Anisotropic two-photon Rabi model with a Stark term and a Kerr term: bounds on ⟨σz⟩

A doublet (σz = ±1, σ₊ = σ₋† = |↑⟩⟨↓|) couples to an untruncated oscillator a. In units of a's quantum,
H = a†a + 0.5σz − 0.25σz a†a + 0.02a†²a² + 0.25(a²σ₊ + a†²σ₋) + 0.1(a†²σ₊ + a²σ₋).
Enclose ⟨σz⟩ in the lowest of the states that H connects to |1,↓⟩ (one quantum).

Bounds are rounded outwards (lower ones down, upper ones up), and pivots are rounded down. Widths come from the printed numbers.

a²σ₊ annihilates |1,↓⟩, and a†²σ₊ and a†²σ₋ alternately generate |1,↓⟩, |3,↑⟩, |5,↓⟩, |7,↑⟩, |9,↓⟩, …. In this chain d(n) = ⟨n|H|n⟩ and β(n) = ⟨n−1|H|n⟩², counting sites from 0.
|4j+1,↓⟩: d(2j) = (4j+1) − 0.5 + 0.25(4j+1) + 0.02(4j+1)(4j) = 0.32j² + 5.08j + 0.75, β(2j) = 0.0625(4j+1)(4j).
|4j+3,↑⟩: d(2j+1) = (4j+3) + 0.5 − 0.25(4j+3) + 0.02(4j+3)(4j+2) = 0.32j² + 3.4j + 2.87, β(2j+1) = 0.01(4j+3)(4j+2).
Thus d = 0.75, 2.87, 6.15, 6.59, 12.19, 10.95, 18.87, 15.95, … and β = 0, 0.06, 1.25, 0.42, 4.5, 1.1, 9.75, 2.1, ….

The lowest state is a trial state for H + εσz, whose lowest level therefore obeys E(ε) ≤ E(0) + ε⟨σz⟩. So E(0) is needed from above, and E(±ε) from below. The state ψ = (100, −13, 3) has Σψ² = 10178 and Σdψ² = 7500 + 485.03 + 55.35 = 8040.38, and the links subtract 2(1300√0.06 + 39√1.25) ≥ 724, so ⟨H⟩ ≤ (8040.38 − 724)/10178 ≤ 0.7189. Its own value of σz, (−10000 + 169 − 9)/10178 ≈ −0.967, is no bound.

For ε = 0.05, d(2j) = 0.32j² + 5.08j + 0.7 and d(2j+1) = 0.32j² + 3.4j + 2.92. For any weight q > 0, a link can lower the energy by at most qψ(n)² + (β/q)ψ(n−1)², by a completed square. So H ≥ diag R, with R(n) = d(n) − q(n) − β(n+1)/q(n+1) and q(0) = 0. The weights q(2j) = 4j+1 and q(2j+1) = 0.625(4j+3) give, for n ≥ 1,
R(2j) = 0.32j² + 5.08j + 0.7 − (4j+1) − 0.016(4j+2) = 0.32j² + 1.016j − 0.332,
R(2j+1) = 0.32j² + 3.4j + 2.92 − 0.625(4j+3) − 0.0625(4j+4) = 0.32j² + 0.65j + 0.795.
Beyond site 3, R(n) ≥ R(4) = 2.98 ≥ x = 0.6701, so there the pivots of H − x, eliminated inwards by p(n) = d(n) − x − β(n+1)/p(n+1), are at least q(n). From q(4) = 9, rounding down:
p(3): 5.9699 − 4.5/9 → 5.4699
p(2): 5.4299 − 0.42/5.4699 → 5.3531
p(1): 2.2499 − 1.25/5.3531 → 2.0163
p(0): 0.0299 − 0.06/2.0163 → 0.0001
All are positive, so E(0.05) ≥ 0.6701.

For ε = −0.05, d(2j) = 0.32j² + 5.08j + 0.8 and d(2j+1) = 0.32j² + 3.4j + 2.82. The same q gives R(2j) = 0.32j² + 1.016j − 0.232 and R(2j+1) = 0.32j² + 0.65j + 0.695. Beyond site 3, R(n) ≥ R(4) = 3.08 ≥ x = 0.7669, and from q(4) = 9:
p(3): 5.7731 − 4.5/9 → 5.2731
p(2): 5.4331 − 0.42/5.2731 → 5.3534
p(1): 2.0531 − 1.25/5.3534 → 1.8196
p(0): 0.0331 − 0.06/1.8196 → 0.0001
So E(−0.05) ≥ 0.7669.

Hence ⟨σz⟩ ≥ (0.6701 − 0.7189)/0.05 = −0.976 and ⟨σz⟩ ≤ (0.7189 − 0.7669)/0.05 = −0.96. With more digits in the energies:
last site kept | ε | lower | upper | width/range of σz
1 | ±0.1 | −1.007 | −0.927 | 0.040
1 | ±0.01 | −1.33 | −0.60 | 0.37
1 | ±0.001 | −4.59 | 2.66 | 3.6
3 | ±0.1 | −0.9709 | −0.9642 | 0.0034
3 | ±0.01 | −0.9687 | −0.9671 | 8.0e-4
3 | ±0.001 | −0.9726 | −0.9632 | 0.0047
6 | ±0.1 | −0.9709 | −0.9643 | 0.0033
6 | ±0.01 | −0.96823 | −0.96757 | 3.3e-4
6 | ±0.001 | −0.967934 | −0.967868 | 3.3e-5

The curvature −E″(0) ≈ 0.065 adds about 0.065|ε| to the width at small ε, while errors in the energies are divided by |ε|. From the row with last site 6 and ε = ±0.001, −0.967934 ≤ ⟨σz⟩ ≤ −0.967868.